A two-dimensional acceptor with heavy–light hole mixing

In effective atomic units H = ½p² + 0.2[(p_x² − p_y²)σ_x + 2p_xp_yσ_y] − ½σ_z − 1/r, with Pauli matrices σ for the two hole subbands. Enclose E, the lowest level with F_z = L_z + σ_z = 0, in the 2D continuum.

Bounds are rounded outwards (lower ones down, upper ones up), and each ε up to which W ≥ 0 is proved is rounded down. Gaps and percentages come from the printed numbers.

The bands' inverse masses are 0.6 and 1.4. At p = 0 the states σ_z = 1, −1 have energies −0.5 and 0.5, so the lowest edge is E₀ = −0.5. The kinetic energy is ½p·Gp for a 4×4 matrix G, whose symmetric choice has eigenvalues 0.2, 1 (×2) and 1.8. The momenta commute, so 0.4iε_abσ_z can be added to G_ab for free, which makes them 0.6 (×3) and 2.2.

The kinetic energy is at least 0.3p², and the sector's lowest Coulomb level has n = 3/2, so E ≥ −1/(2·0.6·1.5²) − 0.5 ≥ −0.8704. From above, the trial function r e^(−λr) with n, m, spin = 3/2, −1, ↑ has ⟨H⟩ = 0.5λ² − (2/3)λ − 0.5, and λ = 0.67 gives E ≤ −0.7222.

To prove E ≥ ε, show that H − ε has no negative eigenvalue. For a share t of the kinetic energy, write H − ε = [t(p² + λ²)/2 − 1/r] + W. The bracket is diagonal in the Sturmians, which are Coulomb functions with the common exponent λ and ⟨1/r⟩ = 1. Its entries are tλn − 1, with n = radial nodes + |m| + ½, so only the first few are negative. W is a sum of squares ‖Xψ‖². Projecting each Xψ on a few Sturmians can only lower it, and leaves a finite matrix (Bazley–Fox).

Take t = 0.59, λ = 1.15 and ε = −0.8902, so that W = ½p·(G − 0.59)p + diag(0.0000625, 1.0000625). Drop the last term, which is positive. Let c₁ to c₈ be ψ's coefficients on (n, m, spin) = (3/2, 1, ↓), (3/2, −1, ↑), (5/2, 1, ↓), (5/2, −1, ↑), (7/2, 1, ↓), (7/2, −1, ↑), (9/2, 1, ↓), (9/2, −1, ↑). The bracket is nonnegative on all others, and on these it gives
  0.01775c₁² + 0.01775c₂² + 0.69625c₃² + 0.69625c₄² + 1.37475c₅² + 1.37475c₆² + 2.05325c₇² + 2.05325c₈².
Projected on n ≤ 7/2, the term in p·(G − t)p adds
  0.3533(c₁ + 0.9764c₂ + 0.5755c₃ + 0.5637c₄ − 0.004651c₅ − 0.002573c₇)²
  + 0.01648(c₂ + 0.03934c₃ + 0.5371c₄ + 0.09737c₅ − 0.09972c₆ + 0.05387c₇ − 0.05517c₈)²
  + 0.4699(c₃ + 0.9789c₄ + 0.7012c₅ + 0.6923c₆ − 0.004546c₇ + 7.611e-5 c₈)²
  + 0.01962(c₄ + 0.1400c₅ + 0.5642c₆ + 0.1084c₇ − 0.1107c₈)²
  + 0.5841(c₅ + 0.9852c₆ + (√15/5)c₇ + 0.7632c₈)²
  + 0.01712(c₆ + (√15/5)c₈)²
  + 0.2329(c₇ + (80/81)c₈)²
  + 0.005715(c₈)².
The sum has the diagonal 0.371, 0.371, 1.28, 1.28, 2.19, 2.19, 2.64, 2.64. Eliminating c₈ down to c₁ gives the pivots 2.64, 2.51, 2.07, 1.84, 1.21, 1.00, 0.323, 0.050. With no negative pivots, E ≥ −0.8902.

Now every square is projected on n ≤ N + 1. The upper bound is Rayleigh–Ritz's on n ≤ N, with its own λ, and both are checked in interval arithmetic.
N | functions | λ | t | lower | upper | gap/binding | seconds, given λ
3/2 | 2 | 0.9 | 0.598 | −0.7444 | −0.731 | 0.055 | 0.06
5/2 | 4 | 0.9 | 0.598 | −0.74341 | −0.7414 | 0.0083 | 0.05
7/2 | 6 | 0.9 | 0.599 | −0.743175 | −0.74296 | 8.8e-4 | 0.05
11/2 | 10 | 0.9 | 0.599 | −0.7431523 | −0.7431487 | 1.5e-5 | 0.06
15/2 | 14 | 0.9 | 0.599 | −0.74315081 | −0.74315009 | 3.0e-6 | 0.06
21/2 | 20 | 0.9 | 0.599 | −0.74315033 | −0.74315009 | 9.9e-7 | 0.06
The binding energy obeys 0.24315009 ≤ E₀ − E ≤ 0.24315033, and relative gaps use its lower end. The earlier lower bounds fall short of the best upper one by 52% (heaviest mass) and 60% (the worked projection).

At N = 11/2 and λ = 0.9, a small t leaves more Sturmians with tλn < 1, and a large t makes W ≥ 0 fail sooner:
t | 1/(tλ) | W ≥ 0 is proved up to ε = | lower
0.06 | 18.5 | −0.5243 | none found
0.1 | 11.1 | −0.5405 | none found
0.3 | 3.70 | −0.6215 | −0.74400
0.59 | 1.88 | −0.7390 | −0.743169
0.599 | 1.85 | −0.7426 | −0.7431523

The best Ritz function's moments (uncertified), with the first trial's in brackets, are ⟨1/r⟩ ≈ 0.526 (0.447), ⟨r⟩ ≈ 2.62 (2.99), ⟨p²⟩ ≈ 0.635 (0.449) and ⟨σ_z⟩ ≈ 0.960 (1.00).

Other levels, bounded the same way:
sector | level | lower | upper | level − E ≥ | ≤
F_z = 1 | 1 | −2.76633 | −2.76605 | −2.02318 | −2.02289
F_z = 2 | 1 | −0.73580 | −0.73579 | 0.00735 | 0.00737
F_z = −1 | 1 | −1.85977 | −1.85934 | −1.11662 | −1.11618

The sector's lowest level of H + gσ_z is concave in g, and its slope is the mean ⟨σ_z⟩. So the chords between lower bounds at ±g and E ≤ −0.74315009 enclose that mean.
g | lower at g | lower at −g | mean ≥ | ≤
0.1 | −0.64810142 | −0.83978571 | 0.950 | 0.967
0.01 | −0.73355920 | −0.75275885 | 0.9590 | 0.9609
0.002 | −0.74123086 | −0.74507253 | 0.9596 | 0.9613